Which types of cubic operator raise the lower bound

Example 1: phosphine, in 6-31+G

Phosphine (H₃P, SMILES P). Its nuclei are fixed at these points, in Å:
P 0 0.128 0
H2 −0.577 −0.64 −1
H3 −0.577 −0.64 1
H4 1.155 −0.64 0
We keep 8 electrons in 18 localized RHF/6-31+G orbitals, and freeze 10 core electrons. Filled in Hartree–Fock: 1 = sp(P), 2 = σ(P–H2), 3 = σ(P–H3), 4 = σ(P–H4). Empty: 5 = σ*(P–H2), 6 = σ*(P–H3), 7 = σ*(P–H4). Outer (empty, and beyond the valence shells): 8–15 = s, s′, px, py, pz, px′, py′, pz′ on P; 16 = s on H2; 17 = s on H3; 18 = s on H4.

H is the Hamiltonian in these orbitals, defined by its integrals rounded to doubles, and E₀ is its lowest singlet energy, in this finite basis and not the continuum. Energies are in millihartree, measured from the Hartree–Fock energy, rounded to −342.39370 hartree. Hartree–Fock means the solution that our iterations reach, which need not be the lowest. Bounds are proved, rounding errors included, and other numbers are only computed. The bounds are rounded outwards, and the windows between them come from the printed numbers, as do percentages. A solve can stop short of its optimum, usually by under 0.1 millihartree, so two solves of the same program can differ slightly.

A lower bound L comes from a semidefinite program that writes H − L as a sum of squares, plus terms that vanish at this electron number and spin. The P, Q and G conditions supply the squares O†O in which O is a sum of terms a_p a_q (P), of terms a†_p a†_q (Q), or of terms a†_p a_q and a constant (G). The T2′ condition supplies (C + u)†(C + u) + (C + v)(C + v)†, whose three-body parts cancel. Here C is a sum of cubic terms a†_p a_q a_r, and u and v are sums of single annihilators. We use the doublet part of T2′, in which C has spin ½ and is a sum of terms E_pq a_r, where E_pq = a†_p↑ a_q↑ + a†_p↓ a_q↓. The dual program minimizes the energy over one- and two-electron density matrices that give the vanishing terms a zero mean and no allowed square a negative one. No real state need have these relaxed density matrices. A square's mean is a quadratic form in its coefficients, so each condition says that this form's matrix has no negative eigenvalue. To write it, we normal-order the terms with respect to Hartree–Fock, and count distinct products of spin-orbital operators as orthonormal.

An upper bound comes from a trial state, for which we try two or more choices of orbitals and starting point, suggested by a rough solve with T2′, and keep the most promising. Apart from the bound, we compute the state's second-order perturbation correction, from a random sample of its terms if there are too many to sum.

A selected-CI trial state of about 400,000 determinants in natural orbitals gives E₀ ≤ −85.0, and second-order perturbation theory would lower its energy by less than 0.01. P, Q and G give E₀ ≥ −103.4, so the window between the bounds is 18.4 wide.

The whole T2′ matrix has rows for 18³ = 5832 index triples pqr. It gives E₀ ≥ −85.4, a window of 0.4. We now build it up by type, with u and v ranging over all orbitals. We sort the orbitals into classes: n = 1 (filled, on one atom); f = 2–4 (other filled); e = 5–7 (empty valence); o = 8–18 (outer). A pattern such as o†no stands for the terms a†_p a_q a_r with p in o, one of q and r in n and the other in o, and ∗ is any orbital. Each round tries adding each of several patterns, and keeps the one that gains most. We stop after 11 rounds, or sooner if we have 94% of the whole matrix's gain or fewer than three candidates.

Before trying a change, we find the lowest and the fifth-lowest eigenvalue of the enlarged T2′ matrix at the present relaxed density matrices, in thousandths. A negative eigenvalue is a violation, and any above −0.05 is shown as 0.

We consider the patterns with at most one ∗. A round's candidates are those that hold under 45% of all triples and would add something, counting as one any that would add the same triples. If that makes 20 or more, we cut them down to those that would add at least 10% to our triples, or at least 2% of all triples. If there are more than twelve candidates, we make a quick estimate of the lowest eigenvalue with each, and try the seven with the lowest estimates, and four others at random.

Round 1. We try 11 of the 65 candidates.
pattern | new triples | lowest eigenvalue | fifth
n†ne | 6 | 0 | 0
f†no | 66 | 0 | 0
f†f∗ | 297 | −3.1 | −0.8
f†e∗ | 297 | −2.9 | −0.6
e†fe | 54 | −2.6 | −0.7
e†f∗ | 297 | −3.4 | −1.9
e†e∗ | 297 | −4.3 | −2.5
o†ff | 99 | 0 | 0
o†ee | 99 | 0 | 0
∗†ff | 162 | −4.6 | 0
∗†fe | 324 | −3.4 | −1.8
Gains (here and below, from the unrounded bounds), largest first: e†e∗ 1.0, e†f∗ 0.99, ∗†ff 0.92, ∗†fe 0.83, f†e∗ 0.46, f†f∗ 0.38, e†fe 0.34, n†ne 0.00, f†no 0.00, o†ff 0.00, o†ee 0.00.
We add e†e∗, which makes 297 triples and gives E₀ ≥ −102.4, a window of 17.4.

Round 2, with e†e∗. We try 11 of the 43 candidates.
pattern | new triples | lowest eigenvalue | fifth
f†e∗ | 297 | −5.3 | −2.7
f†o∗ | 825 | −3.3 | −1.1
e†n∗ | 87 | −3.2 | −0.4
e†f∗ | 243 | −5.5 | −1.5
o†no | 242 | −0.4 | −0.1
o†n∗ | 385 | −1.4 | −0.5
o†fo | 726 | −1.1 | −0.5
o†e∗ | 1089 | −1.9 | −1.1
∗†ff | 162 | −6.3 | −1.2
∗†ee | 135 | −3.0 | −2.2
∗†eo | 990 | −2.8 | −0.9
Gains, largest first: f†e∗ 2.4, ∗†ff 2.0, e†f∗ 1.7, f†o∗ 1.6, ∗†ee 0.92, o†e∗ 0.88, ∗†eo 0.81, o†fo 0.55, e†n∗ 0.40, o†n∗ 0.40, o†no 0.08.
We add f†e∗, which makes 594 triples and gives E₀ ≥ −100.0, a window of 15.0.

Round 3, with e†e∗ and f†e∗. We try 11 of the 39 candidates.
pattern | new triples | lowest eigenvalue | fifth
n†f∗ | 99 | −2.1 | −0.9
n†e∗ | 99 | −3.8 | −1.0
f†n∗ | 87 | −2.4 | −0.9
f†fo | 198 | −1.1 | −0.4
f†f∗ | 243 | −3.6 | −1.2
e†n∗ | 87 | −4.0 | −1.5
e†f∗ | 243 | −3.2 | −2.0
o†ne | 66 | −1.0 | −0.1
∗†nf | 108 | −3.3 | −2.3
∗†fo | 1188 | −3.5 | −1.4
∗†oo | 2178 | −3.3 | −1.0
Gains, largest first: ∗†fo 4.8, ∗†oo 4.0, e†f∗ 2.4, n†e∗ 2.2, ∗†nf 2.1, e†n∗ 1.8, f†f∗ 1.6, n†f∗ 1.2, f†n∗ 1.1, f†fo 0.57, o†ne 0.33.
We add ∗†fo, which makes 1782 triples and gives E₀ ≥ −95.2, a window of 10.2.

Round 4, with e†e∗, f†e∗ and ∗†fo. We try 11 of the 18 candidates.
pattern | new triples | lowest eigenvalue | fifth
n†o∗ | 209 | −1.7 | −0.4
f†oo | 363 | −0.7 | −0.2
e†oo | 363 | −0.8 | −0.1
e†o∗ | 429 | −1.2 | −0.4
o†no | 242 | −1.6 | −0.2
o†n∗ | 385 | −1.8 | −0.6
o†e∗ | 1089 | −1.3 | −1.1
∗†no | 396 | −2.0 | −0.8
∗†ff | 162 | −1.8 | −0.6
∗†eo | 792 | −1.1 | −0.9
∗†oo | 2178 | −1.8 | −0.8
Gains, largest first: o†e∗ 2.8, ∗†oo 2.5, ∗†eo 2.3, ∗†ff 2.1, ∗†no 2.0, o†n∗ 1.9, n†o∗ 1.8, e†o∗ 1.2, o†no 1.1, f†oo 0.70, e†oo 0.52.
We add o†e∗, which makes 2871 triples and gives E₀ ≥ −92.5, a window of 7.5.

Round 5, with e†e∗, f†e∗, ∗†fo and o†e∗. We try 11 of the 13 candidates.
pattern | new triples | lowest eigenvalue | fifth
n†o∗ | 209 | −1.3 | −0.4
f†oo | 363 | −0.5 | −0.1
f†o∗ | 429 | −0.5 | −0.3
e†o∗ | 429 | −0.8 | −0.2
o†no | 242 | −1.7 | −0.2
o†n∗ | 319 | −1.7 | −0.4
o†f∗ | 165 | −0.7 | −0.4
o†oo | 1331 | −0.3 | −0.1
∗†no | 396 | −1.9 | −0.7
∗†ff | 162 | −1.4 | −0.8
∗†oo | 2178 | −1.2 | −0.4
Gains, largest first: ∗†ff 1.9, ∗†oo 1.8, ∗†no 1.7, n†o∗ 1.5, o†n∗ 1.5, o†no 1.1, o†f∗ 0.96, e†o∗ 0.89, f†o∗ 0.73, f†oo 0.56, o†oo 0.55.
We add ∗†ff, which makes 3033 triples and gives E₀ ≥ −90.6, a window of 5.6.

Round 6, with e†e∗, f†e∗, ∗†fo, o†e∗ and ∗†ff.
pattern | new triples | lowest eigenvalue | fifth
n†oo | 121 | −0.5 | 0
n†o∗ | 209 | −1.1 | −0.2
f†oo | 363 | −0.4 | −0.1
f†o∗ | 429 | −0.4 | −0.2
e†oo | 363 | −0.1 | 0
e†o∗ | 429 | −0.6 | −0.1
o†no | 242 | −1.4 | −0.2
o†n∗ | 319 | −1.4 | −0.5
o†oo | 1331 | −0.3 | −0.1
∗†no | 396 | −1.5 | −0.6
∗†oo | 2178 | −1.0 | −0.4
Gains, largest first: o†n∗ 1.8, ∗†no 1.7, ∗†oo 1.7, n†o∗ 1.4, o†no 1.0, e†o∗ 0.81, f†o∗ 0.58, o†oo 0.56, f†oo 0.42, n†oo 0.35, e†oo 0.17.
We add o†n∗, which makes 3352 triples and gives E₀ ≥ −88.8, a window of 3.8.

Round 7, with e†e∗, f†e∗, ∗†fo, o†e∗, ∗†ff and o†n∗.
pattern | new triples | lowest eigenvalue | fifth
n†oo | 121 | −0.1 | 0
n†o∗ | 209 | −0.4 | −0.1
f†oo | 363 | −0.3 | 0
f†o∗ | 429 | −0.3 | −0.1
e†oo | 363 | −0.1 | 0
e†o∗ | 429 | −0.3 | −0.1
o†oo | 1331 | −0.2 | −0.1
∗†no | 154 | −0.4 | −0.1
∗†oo | 2178 | −0.4 | −0.2
Gains, largest first: ∗†oo 0.87, n†o∗ 0.71, ∗†no 0.67, e†o∗ 0.50, f†o∗ 0.45, o†oo 0.41, f†oo 0.32, e†oo 0.14, n†oo 0.08.
We add ∗†oo, which makes 5530 triples and gives E₀ ≥ −87.9, a window of 2.9.

So 95% of the triples gain 15.5 of the possible 18.0, or 86%.

Example 2: dimethylphosphine with its P–C3 bond stretched to 2.45 Å, in the valence orbitals of 6-31G

The definitions and methods carry over from above, with every symbol now referring to this example.

Dimethylphosphine (C₂H₇P, SMILES CPC, with its heavy atoms numbered from the left), with its P–C3 bond stretched from 1.85 to 2.45 Å. Its nuclei are fixed at these points, in Å:
C1 −0.011 0.606 −1.462
P 0.112 −0.753 −0.209
C3 −0.029 0.614 1.819
H4 −0.824 1.292 −1.229
H5 −0.174 0.169 −2.444
H6 0.93 1.154 −1.48
H7 −1.252 −1.08 −0.239
H8 −0.18 −0.038 2.676
H9 −0.844 1.334 1.759
H10 0.913 1.145 1.952
We keep 20 electrons in 19 localized RHF/6-31G valence orbitals, freeze 14 core electrons and leave out everything beyond the span of the intrinsic atomic orbitals (built on a minimal ANO-RCC basis). Filled in Hartree–Fock: 1 = σ(C1–P), 2 = σ(C1–H4), 3 = σ(C1–H5), 4 = σ(C1–H6), 5 = sp(P), 6 = σ(P–C3), 7 = σ(P–H7), 8 = σ(C3–H8), 9 = σ(C3–H9), 10 = σ(C3–H10). Empty: 11 = σ*(C1–P), 12 = σ*(C1–H4), 13 = σ*(C1–H5), 14 = σ*(C1–H6), 15 = σ*(P–C3), 16 = σ*(P–H7), 17 = σ*(C3–H8), 18 = σ*(C3–H9), 19 = σ*(C3–H10).

Energies are in millihartree, measured from the Hartree–Fock energy, rounded to −420.39677 hartree.

A selected-CI trial state of about 1 million determinants in localized orbitals gives E₀ ≤ −198.7, and second-order perturbation theory would lower its energy by 0.11. P, Q and G give E₀ ≥ −256.5, so the window between the bounds is 57.8 wide.

The whole T2′ matrix has rows for 19³ = 6859 index triples pqr. It gives E₀ ≥ −200.0, a window of 1.3. We now build it up by type, with u and v ranging over all orbitals. We sort the orbitals into classes: c = 6, 15 (most correlated, with an occupation in the trial state more than 0.06 from Hartree–Fock's); f = 1–5, 7–10 (other filled); e = 11–14, 16–19 (other empty). A pattern such as e†ce stands for the terms a†_p a_q a_r with p in e, one of q and r in c and the other in e.

We consider the patterns with a class for every index.

Round 1. We try 11 of the 18 candidates.
pattern | new triples | lowest eigenvalue | fifth
c†cf | 72 | 0 | 0
c†fe | 288 | −2.6 | −1.5
f†cc | 36 | −1.3 | 0
f†ff | 729 | −5.6 | −4.1
f†fe | 1296 | −8.6 | −6.8
f†ee | 576 | −15.1 | −3.2
e†cc | 32 | 0 | 0
e†ce | 256 | −1.8 | −0.4
e†ff | 648 | −12.9 | −6.1
e†fe | 1152 | −7.7 | −6.2
e†ee | 512 | −4.7 | −3.6
Gains (here and below, from the unrounded bounds), largest first: e†ff 9.2, f†fe 8.7, f†ee 8.4, e†fe 7.9, f†ff 0.83, c†fe 0.15, e†ee 0.13, e†ce 0.02, c†cf 0.00, f†cc 0.00, e†cc 0.00.
We add e†ff, which makes 648 triples and gives E₀ ≥ −247.3, a window of 48.6.

Round 2, with e†ff. We try 11 of the 17 candidates.
pattern | new triples | lowest eigenvalue | fifth
c†cc | 8 | −10.8 | 0
c†cf | 72 | −5.1 | −2.1
c†ff | 162 | −5.7 | −3.0
c†fe | 288 | −4.3 | −3.6
f†ff | 729 | −4.6 | −3.9
f†fe | 1296 | −13.2 | −10.6
f†ee | 576 | −4.7 | −0.3
e†cf | 288 | −8.4 | −4.5
e†ce | 256 | −3.7 | −2.6
e†fe | 1152 | −6.9 | −6.0
e†ee | 512 | −11.6 | −8.7
Gains, largest first: f†fe 14.9, e†fe 5.6, e†ee 4.6, e†cf 4.5, c†ff 4.0, c†cf 3.1, f†ee 2.0, c†fe 1.9, f†ff 1.5, c†cc 1.2, e†ce 0.74.
We add f†fe, which makes 1944 triples and gives E₀ ≥ −232.4, a window of 33.7.

Round 3, with e†ff and f†fe. We try 11 of the 16 candidates.
pattern | new triples | lowest eigenvalue | fifth
c†cc | 8 | −9.2 | 0
c†ce | 64 | −1.4 | −0.8
c†ff | 162 | −3.4 | −1.7
c†fe | 288 | −4.3 | −3.1
f†cc | 36 | −1.3 | −0.6
f†ff | 729 | −2.5 | −1.5
f†ee | 576 | −4.0 | −1.6
e†cf | 288 | −4.7 | −1.9
e†ce | 256 | −3.1 | −2.1
e†fe | 1152 | −3.2 | −2.5
e†ee | 512 | −3.8 | −2.5
Gains, largest first: e†cf 4.6, c†ff 3.5, e†fe 2.9, e†ee 2.7, c†fe 2.5, e†ce 2.0, f†ee 1.7, c†cc 1.2, f†ff 1.1, c†ce 0.85, f†cc 0.44.
We add e†cf, which makes 2232 triples and gives E₀ ≥ −227.7, a window of 29.0.

Round 4, with e†ff, f†fe and e†cf. We try 11 of the 15 candidates.
pattern | new triples | lowest eigenvalue | fifth
c†cc | 8 | −13.9 | −0.2
c†ce | 64 | −2.0 | −0.9
c†ff | 162 | −3.4 | −1.9
c†fe | 288 | −3.7 | −2.4
f†cf | 324 | −4.1 | −2.7
f†ce | 288 | −1.8 | −0.8
f†ee | 576 | −4.0 | −1.9
e†cc | 32 | −3.2 | −1.4
e†ce | 256 | −4.6 | −2.3
e†fe | 1152 | −3.4 | −2.5
e†ee | 512 | −3.9 | −2.1
Gains, largest first: c†ff 3.9, e†fe 3.2, f†cf 2.8, e†ee 2.3, f†ee 2.1, c†cc 1.9, c†fe 1.8, f†ce 1.2, e†ce 1.2, c†ce 0.99, e†cc 0.91.
We add c†ff, which makes 2394 triples and gives E₀ ≥ −223.9, a window of 25.2.

Round 5, with e†ff, f†fe, e†cf and c†ff. We try 11 of the 14 candidates.
pattern | new triples | lowest eigenvalue | fifth
c†cc | 8 | −12.3 | −0.8
c†cf | 72 | −3.3 | −1.8
c†ce | 64 | −2.2 | −0.9
c†fe | 288 | −4.1 | −2.5
c†ee | 128 | −0.2 | −0.1
f†cf | 324 | −4.3 | −2.8
f†ee | 576 | −4.0 | −1.8
e†cc | 32 | −3.5 | −1.2
e†ce | 256 | −3.8 | −1.7
e†fe | 1152 | −3.3 | −2.5
e†ee | 512 | −3.4 | −1.7
Gains, largest first: c†cf 4.2, e†fe 3.1, f†ee 2.1, e†ee 2.1, f†cf 2.0, c†fe 1.9, c†cc 1.7, e†cc 0.96, e†ce 0.83, c†ce 0.76, c†ee 0.17.
We add c†cf, which makes 2466 triples and gives E₀ ≥ −219.7, a window of 21.0.

Round 6, with e†ff, f†fe, e†cf, c†ff and c†cf. We try 11 of the 13 candidates.
pattern | new triples | lowest eigenvalue | fifth
c†cc | 8 | −11.0 | −1.0
c†ce | 64 | −3.9 | −2.4
c†fe | 288 | −3.9 | −2.4
c†ee | 128 | −0.3 | −0.1
f†cc | 36 | −2.0 | −0.7
f†cf | 324 | −4.0 | −2.0
f†ee | 576 | −4.3 | −1.9
e†cc | 32 | −2.8 | −1.4
e†ce | 256 | −3.8 | −1.6
e†fe | 1152 | −3.1 | −2.4
e†ee | 512 | −3.1 | −1.4
Gains, largest first: e†fe 3.8, f†ee 2.4, c†fe 2.1, e†ee 2.1, c†cc 1.9, f†cf 1.5, e†cc 1.3, c†ce 1.1, e†ce 0.82, f†cc 0.42, c†ee 0.18.
We add e†fe, which makes 3618 triples and gives E₀ ≥ −215.9, a window of 17.2.

Round 7, with e†ff, f†fe, e†cf, c†ff, c†cf and e†fe.
pattern | new triples | lowest eigenvalue | fifth
c†cc | 8 | −10.8 | −1.6
c†ce | 64 | −3.8 | −2.3
c†fe | 288 | −3.6 | −1.9
c†ee | 128 | −0.4 | −0.1
f†cc | 36 | −1.7 | −0.8
f†cf | 324 | −3.8 | −1.7
f†ce | 288 | −1.3 | −0.6
f†ff | 729 | −1.7 | −1.0
f†ee | 576 | −1.7 | −0.8
e†cc | 32 | −2.9 | −1.4
e†ce | 256 | −3.4 | −1.4
e†ee | 512 | −1.8 | −0.9
Gains, largest first: f†ff 2.8, c†fe 2.4, c†cc 2.3, f†ee 2.2, f†cf 2.1, e†ee 1.9, c†ce 1.4, e†cc 1.4, f†ce 1.3, e†ce 1.3, f†cc 0.85, c†ee 0.24.
We add f†ff, which makes 4347 triples and gives E₀ ≥ −213.1, a window of 14.4.

Round 8, with e†ff, f†fe, e†cf, c†ff, c†cf, e†fe and f†ff.
pattern | new triples | lowest eigenvalue | fifth
c†cc | 8 | −11.2 | −1.6
c†ce | 64 | −4.2 | −2.2
c†fe | 288 | −3.9 | −2.0
c†ee | 128 | −0.4 | −0.1
f†cc | 36 | −1.6 | −0.9
f†cf | 324 | −3.7 | −1.7
f†ce | 288 | −1.5 | −0.5
f†ee | 576 | −1.3 | −0.6
e†cc | 32 | −3.2 | −1.6
e†ce | 256 | −3.5 | −1.4
e†ee | 512 | −1.4 | −0.7
Gains, largest first: c†fe 2.9, c†cc 2.9, f†cf 2.1, c†ce 1.8, e†ee 1.6, f†ee 1.5, e†ce 1.5, f†ce 1.4, e†cc 1.4, f†cc 0.87, c†ee 0.25.
We add c†fe, which makes 4635 triples and gives E₀ ≥ −210.1, a window of 11.4.

Round 9, with e†ff, f†fe, e†cf, c†ff, c†cf, e†fe, f†ff and c†fe.
pattern | new triples | lowest eigenvalue | fifth
c†cc | 8 | −7.4 | −0.6
c†ce | 64 | −2.9 | −1.0
c†ee | 128 | −1.0 | −0.3
f†cc | 36 | −1.1 | −0.5
f†cf | 324 | −1.8 | −1.0
f†ce | 288 | −1.2 | −0.4
f†ee | 576 | −1.5 | −0.6
e†cc | 32 | −2.4 | −0.9
e†ce | 256 | −1.1 | −0.4
e†ee | 512 | −1.1 | −0.6
Gains, largest first: c†cc 2.0, f†ee 1.9, c†ce 1.5, f†cf 1.5, e†ee 1.4, f†ce 1.2, e†cc 1.0, e†ce 0.75, f†cc 0.72, c†ee 0.58.
We add c†cc, which makes 4643 triples and gives E₀ ≥ −208.1, a window of 9.4.

Round 10, with e†ff, f†fe, e†cf, c†ff, c†cf, e†fe, f†ff, c†fe and c†cc.
pattern | new triples | lowest eigenvalue | fifth
c†ce | 64 | −1.3 | −0.4
c†ee | 128 | −0.9 | −0.3
f†cc | 36 | −0.8 | −0.3
f†cf | 324 | −1.9 | −0.6
f†ce | 288 | −0.9 | −0.3
f†ee | 576 | −1.0 | −0.5
e†cc | 32 | −2.1 | −0.4
e†ce | 256 | −2.2 | −0.4
e†ee | 512 | −1.4 | −0.6
Gains, largest first: f†ee 1.5, e†cc 1.3, e†ee 1.3, c†ce 1.2, f†ce 1.2, f†cf 1.0, e†ce 0.68, f†cc 0.67, c†ee 0.39.
We add f†ee, which makes 5219 triples and gives E₀ ≥ −206.6, a window of 7.9.

Round 11, with e†ff, f†fe, e†cf, c†ff, c†cf, e†fe, f†ff, c†fe, c†cc and f†ee.
pattern | new triples | lowest eigenvalue | fifth
c†ce | 64 | −1.2 | −0.6
c†ee | 128 | −1.0 | −0.3
f†cc | 36 | −0.9 | −0.4
f†cf | 324 | −1.3 | −0.7
f†ce | 288 | −1.1 | −0.3
e†cc | 32 | −1.9 | −0.4
e†ce | 256 | −1.7 | −0.3
e†ee | 512 | −1.2 | −0.6
Gains, largest first: c†ce 1.6, f†ce 1.4, e†cc 1.3, e†ee 1.1, f†cf 0.98, f†cc 0.76, e†ce 0.68, c†ee 0.48.
We add c†ce, which makes 5283 triples and gives E₀ ≥ −205.0, a window of 6.3.

So 77% of the triples gain 51.5 of the possible 56.5, or 91%.

Example 3: the molecule C₃H₁₀NP (SMILES CN(C)CP), in the valence orbitals of 6-31G

The definitions and methods carry over from above, with every symbol now referring to this example.

The molecule C₃H₁₀NP (SMILES CN(C)CP, with its heavy atoms numbered from the left). Its nuclei are fixed at these points, in Å:
C1 −0.151 −0.742 −2.076
N −0.28 −0.009 −0.834
C3 0.117 1.373 −0.986
C4 0.432 −0.654 0.245
P −0.085 0.096 1.879
H6 −0.753 −0.25 −2.839
H7 −0.527 −1.755 −1.939
H8 0.89 −0.798 −2.431
H9 1.179 1.48 −1.259
H10 −0.053 1.893 −0.042
H11 −0.495 1.837 −1.758
H12 0.179 −1.718 0.248
H13 1.531 −0.56 0.15
H14 0.299 −1.012 2.632
H15 −1.401 −0.348 1.791
We keep 32 electrons in 30 localized RHF/6-31G valence orbitals, freeze 18 core electrons and leave out everything beyond the span of the intrinsic atomic orbitals (built on a minimal ANO-RCC basis). Filled in Hartree–Fock: 1 = σ(C1–N), 2 = σ(C1–H6), 3 = σ(C1–H7), 4 = σ(C1–H8), 5 = sp(N), 6 = σ(N–C3), 7 = σ(N–C4), 8 = σ(C3–H9), 9 = σ(C3–H10), 10 = σ(C3–H11), 11 = σ(C4–P), 12 = σ(C4–H12), 13 = σ(C4–H13), 14 = sp(P), 15 = σ(P–H14), 16 = σ(P–H15). Empty: 17 = σ*(C1–N), 18 = σ*(C1–H6), 19 = σ*(C1–H7), 20 = σ*(C1–H8), 21 = σ*(N–C3), 22 = σ*(N–C4), 23 = σ*(C3–H9), 24 = σ*(C3–H10), 25 = σ*(C3–H11), 26 = σ*(C4–P), 27 = σ*(C4–H12), 28 = σ*(C4–H13), 29 = σ*(P–H14), 30 = σ*(P–H15).

Energies are in millihartree, measured from the Hartree–Fock energy, rounded to −514.42353 hartree.

A selected-CI trial state of about 1 million determinants in localized orbitals gives E₀ ≤ −314.9, and second-order perturbation theory would lower its energy by 2.5. P, Q and G give E₀ ≥ −437.6, so the window between the bounds is 122.7 wide.

The whole T2′ matrix has rows for 30³ = 27000 index triples pqr. It gives E₀ ≥ −320.3, a window of 5.4. We now build it up by type, with u and v ranging over all orbitals. We sort the orbitals into classes: b = 2–4, 8–10, 12, 13, 15, 16 (filled bonds to H); B = 18–20, 23–25, 27–30 (empty antibonds to H); f = 1, 5–7, 11, 14 (other filled); e = 17, 21, 22, 26 (other empty). A pattern such as e†be stands for the terms a†_p a_q a_r with p in e, one of q and r in b and the other in e, and ∗ is any orbital.

We consider the patterns with at most one ∗.

Round 1. We try 11 of the 66 candidates.
pattern | new triples | lowest eigenvalue | fifth
b†b∗ | 5000 | −8.7 | −7.4
b†B∗ | 5000 | −14.1 | −12.0
B†b∗ | 5000 | −14.5 | −11.4
B†Be | 800 | −2.2 | −1.3
B†B∗ | 5000 | −10.1 | −8.5
B†e∗ | 2240 | −3.8 | −3.4
f†f∗ | 1944 | −7.5 | −5.1
f†e∗ | 1344 | −9.8 | −5.9
∗†bb | 3000 | −10.6 | −5.9
∗†bB | 6000 | −8.9 | −8.1
∗†BB | 3000 | −11.1 | −7.6
Gains (here and below, from the unrounded bounds), largest first: ∗†bB 12.6, b†B∗ 12.3, B†b∗ 10.6, B†B∗ 7.6, b†b∗ 7.2, f†e∗ 6.7, f†f∗ 4.0, ∗†BB 3.7, ∗†bb 3.1, B†e∗ 0.36, B†Be 0.00.
We add ∗†bB, which makes 6000 triples and gives E₀ ≥ −425.0, a window of 110.1.

Round 2, with ∗†bB. We try 11 of the 40 candidates.
pattern | new triples | lowest eigenvalue | fifth
b†B∗ | 3000 | −16.1 | −14.2
B†b∗ | 3000 | −16.9 | −14.1
f†B∗ | 1800 | −8.4 | −6.5
f†f∗ | 1944 | −10.9 | −7.0
f†e∗ | 1344 | −12.9 | −8.3
e†B∗ | 1200 | −4.2 | −3.3
e†f∗ | 1296 | −11.8 | −8.5
∗†bb | 3000 | −12.5 | −10.5
∗†be | 2400 | −5.0 | −4.3
∗†BB | 3000 | −14.8 | −12.2
∗†ff | 1080 | −12.7 | −6.1
Gains, largest first: f†e∗ 25.0, e†f∗ 20.9, ∗†BB 17.4, f†f∗ 16.0, ∗†bb 15.9, b†B∗ 15.4, ∗†ff 14.6, B†b∗ 14.5, f†B∗ 11.2, ∗†be 8.4, e†B∗ 6.4.
We add f†e∗, which makes 7344 triples and gives E₀ ≥ −400.0, a window of 85.1.

Round 3, with ∗†bB and f†e∗. We try 11 of the 39 candidates.
pattern | new triples | lowest eigenvalue | fifth
b†BB | 1000 | −12.1 | −9.6
b†B∗ | 3000 | −17.4 | −14.2
B†bb | 1000 | −10.2 | −8.9
B†b∗ | 3000 | −14.9 | −12.5
f†bf | 720 | −3.3 | −2.4
f†Bf | 720 | −4.8 | −3.4
∗†bb | 3000 | −12.3 | −10.5
∗†BB | 3000 | −16.4 | −12.2
∗†Bf | 3600 | −11.0 | −8.0
∗†Be | 1920 | −8.2 | −5.9
∗†ff | 1080 | −6.9 | −5.0
Gains, largest first: b†B∗ 30.1, ∗†BB 25.3, B†b∗ 21.9, ∗†bb 19.0, ∗†Bf 17.5, ∗†Be 16.5, ∗†ff 12.8, b†BB 11.6, B†bb 9.3, f†Bf 6.0, f†bf 3.1.
We add b†B∗, which makes 10344 triples and gives E₀ ≥ −369.9, a window of 55.0.

Round 4, with ∗†bB, f†e∗ and b†B∗. We try 11 of the 35 candidates.
pattern | new triples | lowest eigenvalue | fifth
B†bb | 1000 | −1.3 | −0.7
B†Bf | 1200 | −8.0 | −3.2
B†Be | 800 | −3.6 | −2.2
B†B∗ | 3000 | −8.8 | −4.6
B†f∗ | 3240 | −8.4 | −5.6
f†BB | 600 | −8.9 | −4.8
f†B∗ | 1320 | −10.3 | −5.9
e†f∗ | 1296 | −5.2 | −3.2
e†e∗ | 896 | −6.6 | −5.1
∗†BB | 2000 | −10.0 | −5.7
∗†Bf | 2400 | −9.4 | −5.1
Gains, largest first: ∗†BB 16.3, f†B∗ 14.2, B†f∗ 13.3, B†B∗ 12.2, ∗†Bf 11.0, f†BB 10.8, e†e∗ 10.7, e†f∗ 9.1, B†Bf 6.7, B†bb 2.4, B†Be 2.4.
We add ∗†BB, which makes 12344 triples and gives E₀ ≥ −353.6, a window of 38.7.

Round 5, with ∗†bB, f†e∗, b†B∗ and ∗†BB. We try 11 of the 31 candidates.
pattern | new triples | lowest eigenvalue | fifth
B†bb | 1000 | −0.7 | −0.3
B†be | 800 | −0.6 | −0.2
B†Bf | 1200 | −6.4 | −2.7
B†B∗ | 2000 | −7.0 | −3.8
B†f∗ | 3240 | −6.8 | −3.2
f†f∗ | 1656 | −8.1 | −5.2
e†e∗ | 896 | −7.0 | −5.0
∗†bb | 3000 | −2.8 | −2.0
∗†bf | 3600 | −6.8 | −5.0
∗†Bf | 2400 | −8.5 | −5.1
∗†Be | 1120 | −4.0 | −2.6
Gains, largest first: e†e∗ 10.0, f†f∗ 6.7, ∗†bf 6.6, B†f∗ 6.4, ∗†bb 6.2, ∗†Bf 6.1, B†B∗ 4.0, ∗†Be 3.7, B†Bf 2.7, B†bb 1.2, B†be 0.87.
We add e†e∗, which makes 13240 triples and gives E₀ ≥ −343.6, a window of 28.7.

Round 6, with ∗†bB, f†e∗, b†B∗, ∗†BB and e†e∗. We try 11 of the 28 candidates.
pattern | new triples | lowest eigenvalue | fifth
b†e∗ | 1440 | −2.7 | −1.6
B†B∗ | 2000 | −3.0 | −2.3
B†f∗ | 3240 | −2.5 | −1.5
B†e∗ | 2240 | −1.8 | −0.9
f†bf | 720 | −2.0 | −1.6
f†b∗ | 1320 | −2.1 | −1.7
f†Bf | 720 | −2.9 | −2.0
f†f∗ | 1656 | −3.7 | −2.7
e†f∗ | 1104 | −1.5 | −0.9
∗†bf | 3600 | −2.5 | −2.2
∗†Bf | 2400 | −4.0 | −3.0
Gains, largest first: b†e∗ 7.8, ∗†Bf 5.0, f†f∗ 4.9, ∗†bf 4.8, B†f∗ 4.2, B†e∗ 3.5, e†f∗ 3.4, f†Bf 2.9, B†B∗ 2.7, f†b∗ 2.3, f†bf 1.6.
We add b†e∗, which makes 14680 triples and gives E₀ ≥ −335.8, a window of 20.9.

Round 7, with ∗†bB, f†e∗, b†B∗, ∗†BB, e†e∗ and b†e∗. We try 11 of the 24 candidates.
pattern | new triples | lowest eigenvalue | fifth
b†f∗ | 1560 | −1.7 | −1.0
B†Bf | 1200 | −2.4 | −1.5
B†B∗ | 2000 | −3.5 | −2.5
B†f∗ | 3240 | −2.6 | −1.7
B†e∗ | 2240 | −1.9 | −1.2
f†bb | 600 | −0.3 | −0.1
f†Bf | 720 | −2.9 | −2.0
f†f∗ | 1656 | −3.8 | −2.6
∗†bf | 3600 | −2.2 | −1.8
∗†Bf | 2400 | −4.1 | −3.1
∗†ff | 1080 | −1.8 | −1.2
Gains, largest first: ∗†Bf 4.7, f†f∗ 4.3, B†B∗ 3.8, B†e∗ 3.8, B†f∗ 3.7, ∗†bf 3.5, ∗†ff 3.3, f†Bf 2.8, B†Bf 1.7, b†f∗ 1.4, f†bb 0.29.
We add ∗†Bf, which makes 17080 triples and gives E₀ ≥ −331.0, a window of 16.1.

Round 8, with ∗†bB, f†e∗, b†B∗, ∗†BB, e†e∗, b†e∗ and ∗†Bf. We try 11 of the 20 candidates.
pattern | new triples | lowest eigenvalue | fifth
b†bb | 1000 | −0.5 | −0.3
b†bf | 1200 | −1.0 | −0.6
b†b∗ | 2200 | −1.2 | −0.7
b†f∗ | 1560 | −1.1 | −0.7
B†Be | 800 | −1.1 | −0.3
B†f∗ | 2040 | −0.5 | −0.3
B†e∗ | 2240 | −1.2 | −0.4
f†bf | 720 | −0.7 | −0.5
f†f∗ | 936 | −1.1 | −0.7
e†b∗ | 880 | −0.3 | −0.2
∗†bf | 3600 | −1.3 | −1.0
Gains, largest first: ∗†bf 2.7, B†e∗ 2.6, B†Be 1.7, B†f∗ 1.6, b†b∗ 1.3, f†f∗ 1.3, b†f∗ 1.0, e†b∗ 1.0, b†bf 0.82, f†bf 0.63, b†bb 0.56.
We add ∗†bf, which makes 20680 triples and gives E₀ ≥ −328.3, a window of 13.4.

Round 9, with ∗†bB, f†e∗, b†B∗, ∗†BB, e†e∗, b†e∗, ∗†Bf and ∗†bf. We try 11 of the 17 candidates.
pattern | new triples | lowest eigenvalue | fifth
B†bb | 1000 | −0.5 | −0.4
B†be | 800 | −0.1 | 0
B†b∗ | 1800 | −0.6 | −0.4
B†Be | 800 | −1.0 | −0.3
B†ff | 360 | −0.2 | −0.1
B†fe | 480 | −0.2 | 0
B†e∗ | 2240 | −1.0 | −0.3
f†bb | 600 | −0.3 | −0.1
e†ff | 144 | −0.7 | −0.2
∗†bb | 3000 | −0.7 | −0.6
∗†ff | 1080 | −1.4 | −0.6
Gains, largest first: ∗†ff 3.0, ∗†bb 3.0, B†e∗ 2.5, B†b∗ 1.8, B†bb 1.7, B†Be 1.7, e†ff 1.3, B†ff 0.39, B†fe 0.17, f†bb 0.16, B†be 0.13.
We add ∗†ff, which makes 21760 triples and gives E₀ ≥ −325.3, a window of 10.4.

So 81% of the triples gain 112.3 of the possible 117.3, or 96%.